Effective mass along ∇x from the ground state's density, in a hexagonal lattice with plane group p6mm

In the infinite continuum, H = −∇² + (∇²√ρ)/√ρ has ground state √ρ, where

ρ = 1 + 0.2 C₁ + 0.15 C₂ − 0.2 C₃
C₁ = cos x + cos y + cos(x − y)
C₂ = cos(2x − y) + cos(x − 2y) + cos(x + y)
C₃ = cos 3x + cos 3y + cos(3x − 3y)

The coordinates are the phases of the reciprocal basis vectors, in which ∇² = ∂x² + ∂x∂y + ∂y². For small k along ∇x the lowest band is φ|k|². Bound φ = m/m*, which is also a mean-field condensate's superfluid fraction at this density.

Bounds are rounded outwards (lower ones down, upper ones up). Percentages come from the printed numbers.

For periodic u, the state √ρ exp(iκ(x + u)) has energy κ²J, where J = ⟨ρ|∇(x + u)|²⟩ is a mean over the cell. The best u is exact to order κ², so φ = min J. Subdividing the cell proves 0.16 ≤ ρ ≤ 1.81, so φ ≥ 0.16. By Cauchy–Schwarz, any conserved current also gives a lower bound. A uniform one gives φ ≥ 1/⟨1/ρ⟩ ≥ 0.79. At fixed x, ρ averages to 1 + 0.2 cos x − 0.2 cos 3x, so the best u(x) gives the harmonic mean of that, φ ≤ 0.959.

Any u has a residual r = ∇·ρ∇(x + u), and correcting it would lower J by exactly ⟨r (−∇·ρ∇)⁻¹ r⟩. Replacing ρ there by its extremes puts the minimum between J − R/0.16 and J − R/1.81, where R = ⟨r (−∇²)⁻¹ r⟩. These 20 waves are needed, with −∇²f = tf:

wave | t | mean square
f₁ = sin x | 1 | 1/2
f₂ = sin y + sin(x − y) | 1 | 1
f₃ = sin(2x − y) + sin(x + y) | 3 | 1
f₄ = sin 3x | 9 | 1/2
f₅ = sin 3y + sin(3x − 3y) | 9 | 1
f₆ = sin 2x | 4 | 1/2
f₇ = sin 2y + sin(2x − 2y) | 4 | 1
f₈ = sin(3x − y) + sin(2x + y) | 7 | 1
f₉ = sin(3x − 2y) + sin(x + 2y) | 7 | 1
f₁₀ = sin(2x − 3y) − sin(x − 3y) | 7 | 1
f₁₁ = sin(4x − 2y) + sin(2x + 2y) | 12 | 1
f₁₂ = sin(4x − y) + sin(3x + y) | 13 | 1
f₁₃ = sin(4x − 3y) + sin(x + 3y) | 13 | 1
f₁₄ = sin(3x − 4y) − sin(x − 4y) | 13 | 1
f₁₅ = sin 4x | 16 | 1/2
f₁₆ = sin 4y + sin(4x − 4y) | 16 | 1
f₁₇ = sin(5x − y) + sin(4x + y) | 21 | 1
f₁₈ = sin(5x − 4y) + sin(x + 4y) | 21 | 1
f₁₉ = sin(6x − 3y) + sin(3x + 3y) | 27 | 1
f₂₀ = sin 6x | 36 | 1/2

∇x·∇C₁ = −f₁ − 0.5 f₂, ∇x·∇C₂ = −1.5 f₃ and ∇x·∇C₃ = −3 f₄ − 1.5 f₅. So u = 0 has r = −0.2 f₁ − 0.1 f₂ − 0.225 f₃ + 0.6 f₄ + 0.3 f₅ and R = 0.2²×(1/2)/1 + 0.1²×1/1 + 0.225²×1/3 + 0.6²×(1/2)/9 + 0.3²×1/9 ≈ 0.07688, giving 0.519 ≤ φ ≤ 0.958, which gains nothing from below. Next vary u in f₁, f₂, f₃ and f₄.

−∇·(C₁∇f₁) = (1/4) f₂ + (3/4) f₃ + f₆
−∇·(C₂∇f₁) = (1/4) f₂ + (1/2) f₇ + (5/4) f₈
−∇·(C₃∇f₁) = f₆ + (1/4) f₁₀ + (5/4) f₁₃ + 2 f₁₅
−∇·(C₁∇f₂) = (1/2) f₁ − (1/4) f₂ + (3/4) f₃ + f₇
−∇·(C₂∇f₂) = (1/2) f₁ − (1/4) f₂ + f₆ − (1/2) f₇ + (5/4) f₉ + (5/4) f₁₀
−∇·(C₃∇f₂) = f₇ + (1/4) f₈ − (1/4) f₉ + (5/4) f₁₂ − (5/4) f₁₄ + 2 f₁₆
−∇·(C₁∇f₃) = (3/2) f₁ + (3/4) f₂ + 3 f₆ + (3/2) f₇ + (9/4) f₈ + (9/4) f₉
−∇·(C₂∇f₃) = (3/4) f₃ + (9/2) f₄ + (9/4) f₅ + 3 f₁₁
−∇·(C₃∇f₃) = (3/4) f₃ + (3/2) f₁₁ + (15/4) f₁₇ + (15/4) f₁₈
−∇·(C₁∇f₄) = 3 f₆ + (15/4) f₈ + (21/4) f₁₂ + 6 f₁₅
−∇·(C₂∇f₄) = (9/4) f₃ + (9/2) f₁₁ + (27/4) f₁₇
−∇·(C₃∇f₄) = (9/4) f₅ + (27/4) f₁₉ + 9 f₂₀

With coefficients c₁, c₂, c₃ and c₄, J = 1 + 0.2 c₁ + 0.2 c₂ + 0.45 c₃ − 0.6 c₄ + 0.5 c₁² + 0.175 c₁c₂ + 0.3 c₁c₃ + 0.9125 c₂² + 0.3 c₂c₃ + 2.9625 c₃² + 0.675 c₃c₄ + 4.5 c₄². Near its minimum, u = −0.16 f₁ − 0.08 f₂ − 0.07 f₃ + 0.07 f₄ has J ≈ 0.938 and
r = −0.005 f₁ − 0.0025 f₂ − 0.00525 f₃ + 0.01725 f₄ + 0.355125 f₅ + 0.012 f₆ + 0.027 f₇ + 0.005 f₈ + 0.0505 f₉ + 0.007 f₁₀ − 0.03675 f₁₁ − 0.0935 f₁₂ − 0.04 f₁₃ + 0.02 f₁₄ − 0.148 f₁₅ − 0.032 f₁₆ − 0.123375 f₁₇ − 0.0525 f₁₈ + 0.0945 f₁₉ + 0.126 f₂₀.
Then R ≈ 0.0177 (its largest parts being 79% from f₅, 4.1% from f₁₇ and 3.9% from f₁₅), so 0.82 ≤ φ ≤ 0.93. The best u has the symmetry of ∇x·∇ρ, and all such waves up to a cutoff give:

symmetrized waves in u | J ≤ | φ ≥ | φ ≤ | width/(1 − φ) | time
10 with t ≤ 9 | 0.924 | 0.889 | 0.921 | 38% | 2 ms
22 with t ≤ 21 | 0.920 | 0.906 | 0.919 | 16% | 1 ms
51 with t ≤ 52 | 0.9170 | 0.9154 | 0.9169 | 1.8% | 2 ms
115 with t ≤ 124 | 0.916535 | 0.916432 | 0.916526 | 0.11% | 3 ms
254 with t ≤ 273 | 0.9165043 | 0.9165012 | 0.9165040 | 0.0034% | 8 ms
420 with t ≤ 457 | 0.91650329 | 0.91650315 | 0.91650328 | 0.00016% | 14 ms

So 1.09110356 ≤ m*/m ≤ 1.09110373. Second order in ρ − 1 gives 1 − 0.07688, which is provably too high, by about 7.9% of 1 − φ.

Changing the modulation gives:

ρ | second order | certified φ
1 + 0.1 C₁ + 0.075 C₂ − 0.1 C₃ | 0.9808 | [0.9806, 0.9807]
1 − 0.1 C₁ − 0.075 C₂ + 0.1 C₃ | 0.9808 | [0.9799, 0.9800]
1 + 0.15 C₂ − 0.2 C₃ | 0.9531 | [0.9399, 0.9400]
1 + 0.2 C₁ − 0.2 C₃ | 0.9400 | [0.9325, 0.9326]
1 + 0.2 C₁ + 0.15 C₂ | 0.9531 | [0.9594, 0.9595]